Weighted Anderson clusters for the spin-1 Heisenberg strip of corner-sharing triangles with pendant spins

Each cell n ∈ ℤ has spins aₙ, bₙ and cₙ of length 1 (ħ = 1), and

H = Σₙ [aₙ·bₙ + bₙ·aₙ₊₁ + aₙ·aₙ₊₁ + bₙ·cₙ].

Bound the ground-state energy per cell, e, by sharing each coupling among its copies in a finite cluster, equally and then optimally.

Gaps come from the printed, rounded bounds.

If the translates of K add up to H, then e is at least K's lowest level. All bounds are verified and rounded outwards. On the consecutive sites a₁, b₁, c₁, a₂, b₂ (written a₁…b₂), equal shares give

K = (1/2) (a₁·b₁ + a₂·b₂) + b₁·a₂ + a₁·a₂ + b₁·c₁.

The lowest sectors of K begin at −4.152 for total spin 0 (6 multiplets), −4.6102 for 1 (15), −4.049 for 2 (15) and −2.491 for 3 (10). So e ≥ −4.611.

The lowest multiplet has ⟨a₁·b₁⟩ = 0.49 and ⟨a₂·b₂⟩ = −1.20. To first order, moving part of a positive coupling to a copy with a higher mean raises the level. Optimizing and rounding gives

K = a₁·b₁ + b₁·a₂ + a₁·a₂ + b₁·c₁.

The lowest sectors of K begin at −4 for total spin 0, −4 for 1, −4 for 2 and −3 for 3. So e ≥ −4. These shares leave b₂ out altogether.

Matrix-product states of bond dimension χ give e ≤ −3.258 (χ = 2), −3.516 (χ = 4), −3.706 (χ = 8), −3.723 (χ = 16) and −3.739 (χ = 32 to 48). For 8 of the 13 clusters tried, picked by their results, the table has the lower bound with equal shares, that level's total spin, and the bound with optimized shares. A gap is the distance to −3.739 as a fraction of |e| ≈ 3.739.

cluster | spins | states | equal shares | total spin | gap | optimized | gap | time
a₁…a₂ | 4 | 81 | −4 | degenerate | 7.0% | −4 | 7.0% | 0.01 s
c₁…a₃ | 5 | 243 | −4 | degenerate | 7.0% | −4 | 7.0% | 0.01 s
a₁…c₂ | 6 | 729 | −4.560 | 0 | 22% | −4 | 7.0% | 0.06 s
a₁…a₃ | 7 | 2187 | −3.882 | 1 | 3.8% | −3.850 | 3.0% | 0.08 s
b₁…b₃ | 7 | 2187 | −4.742 | 1 | 27% | −4.00001 | 7.0% | 0.2 s
c₁…c₃ | 7 | 2187 | −4.560 | 1 | 22% | −4.00001 | 7.0% | 0.08 s
c₁…a₄ | 8 | 6561 | −3.882 | degenerate | 3.8% | −3.850 | 3.0% | 0.2 s
a₁…c₃ | 9 | 19683 | −4.140 | 1 | 11% | −3.850 | 3.0% | 13 s

So −3.850 ≤ e ≤ −3.739. The lower bound comes from the row a₁…a₃, whose shares are listed below. The cluster b₁…b₃, which cuts a₁·b₁, a₁·a₂ on the left and b₃·a₄, a₃·a₄, b₃·c₃ on the right, leaves an optimized gap of 0.26101, which is 2.4 times the 0.111 of a₁…a₃, which cuts b₀·a₁, a₀·a₁ on the left and a₃·b₃, a₃·a₄ on the right. On a₁…a₃ optimizing gains 0.032. With the rest kept equal, reweighting aₙ·bₙ alone recovers 74% of the unrounded gain; bₙ·aₙ₊₁ alone, 74%; aₙ·aₙ₊₁ alone, under 0.1%; bₙ·cₙ alone, under 0.1% (separate gains need not add up).

On a₁…a₃, the rounded shares below, listed from left to right, prove e ≥ −3.850. At the optimum, some state of the lowest level gives all copies of a term one mean. The means are uncertified.

term | copies' means at equal shares | new shares | common mean at the optimum | trial state
aₙ·bₙ | −0.74, −0.13 | 0.45, 0.55 | −0.416 | −0.424
bₙ·aₙ₊₁ | −0.13, −0.74 | 0.55, 0.45 | −0.416 | −0.424
aₙ·aₙ₊₁ | −1.27, −1.27 | 0.5, 0.5 | −1.226 | −1.076
bₙ·cₙ | −1.74, −1.74 | 0.5, 0.5 | −1.791 | −1.816

With coupling J on bₙ·cₙ, the cluster a₁…b₂ has these rounded best shares. The upper bounds use χ ≤ 16.

J | equal-share bound | shares of aₙ·bₙ | e ≥ | e ≤
0.25 | −3.285 | 0.75, 0.25 | −3.009 | −2.518
0.5 | −3.710 | 0.9, 0.1 | −3.302 | −2.862
1.5 | −5.550 | 1, 0 | −5 | −4.657
2 | −6.509 | 1, 0 | −6 | −5.614